Anticommutation bounds for Ising bonds with mixed axes on a strip of 5 edge-sharing triangles

With Pauli matrices X, Y, Z on 7 sites, H is the sum of
−XᵢXⱼ on i–j = 1–2, 1–3, 2–3, 5–6, 5–7, 6–7
−2ZᵢZⱼ on i–j = 2–4, 4–6
−3YᵢYⱼ on i–j = 3–4, 3–5, 4–5
Bound its lowest eigenvalue E₀.

Bounds, including those on the stars' eigenvalues, are rounded outwards (lower ones down, upper ones up). Percentages come from the printed bounds.

The 11 terms alone give E₀ ≥ −6×1 − 2×2 − 3×3 = −19. If strings P anticommute in pairs, (Σ cP)² = Σ c². Split H into such groups, and add up their minima:
  −X₁X₂ ≥ −1
  −X₁X₃ − 3Y₃Y₅ ≥ −√10
  −X₂X₃ − 2Z₂Z₄ − 3Y₃Y₄ ≥ −√14
  −X₅X₆ − 2Z₄Z₆ − 3Y₄Y₅ ≥ −√14
  −X₅X₇ ≥ −1
  −X₆X₇ ≥ −1
So E₀ ≥ −3×1 − √10 − 2×√14 ≥ −13.646.

Halving some terms between two groups does better:
  −X₁X₂ − Z₂Z₄ ≥ −√2
  −X₁X₃ − 1.5Y₃Y₅ ≥ −√3.25
  −X₂X₃ − Z₂Z₄ − 3Y₃Y₄ ≥ −√11
  −X₅X₆ − Z₄Z₆ − 3Y₄Y₅ ≥ −√11
  −X₅X₇ − 1.5Y₃Y₅ ≥ −√3.25
  −X₆X₇ − Z₄Z₆ ≥ −√2
So E₀ ≥ −2×√2 − 2×√3.25 − 2×√11 ≥ −13.068.

Or split H into stars, each with half of each of one site's bonds. Their lowest eigenvalues are at least −1 for {1,7}, −1.415 for {2,6}, −3.163 for {3,5} and −3.606 for {4}, so E₀ ≥ −14.762.

From above, take a stabilizer state with X₁X₂ = X₆X₇ = Y₃Y₄ = Y₃Y₅ = +1. Then Y₄Y₅ = Y₃Y₄·Y₃Y₅ = +1. The other 6 terms average 0, as each anticommutes with one of these (X₁X₃ with Y₃Y₄, X₂X₃ with Y₃Y₄, X₅X₆ with Y₃Y₅, X₅X₇ with Y₃Y₅, Z₂Z₄ with X₁X₂, Z₄Z₆ with X₆X₇). So E₀ ≤ −3×3 − 2×1 = −11.

Diagonalization certifies −12.29897 ≤ E₀ ≤ −12.29896. Relative to that upper bound, the groups are 6.3% off, the stars 20% and the stabilizer state 11%. A moment bound minimizes ⟨H⟩ requiring only ⟨O†O⟩ ≥ 0, for O in the span of 1 and:
  the 21 single Paulis (7 moments after symmetry): no gain over −19
  the 11 terms, knowing only which anticommute (Lovász): E₀ ≥ −12.839, 4.4% off
  the terms, with their true products (23 moments): E₀ ≥ −12.736, 3.6% off
  + all strings on a site or bond (41 moments): E₀ ≥ −12.567, 2.2% off
  + products of touching terms (44 moments): E₀ ≥ −12.29913, 0.0014% off
  + products of any two terms (67 moments, 0.1 s): E₀ ≥ −12.29897, <0.001% off

Uncertified means of each type of term:
term | Lovász | last relaxation | a ground state
XX | 0.573 | 0.535 | 0.535
ZZ | 0.441 | 0.332 | 0.332
YY | 0.848 | 0.862 | 0.862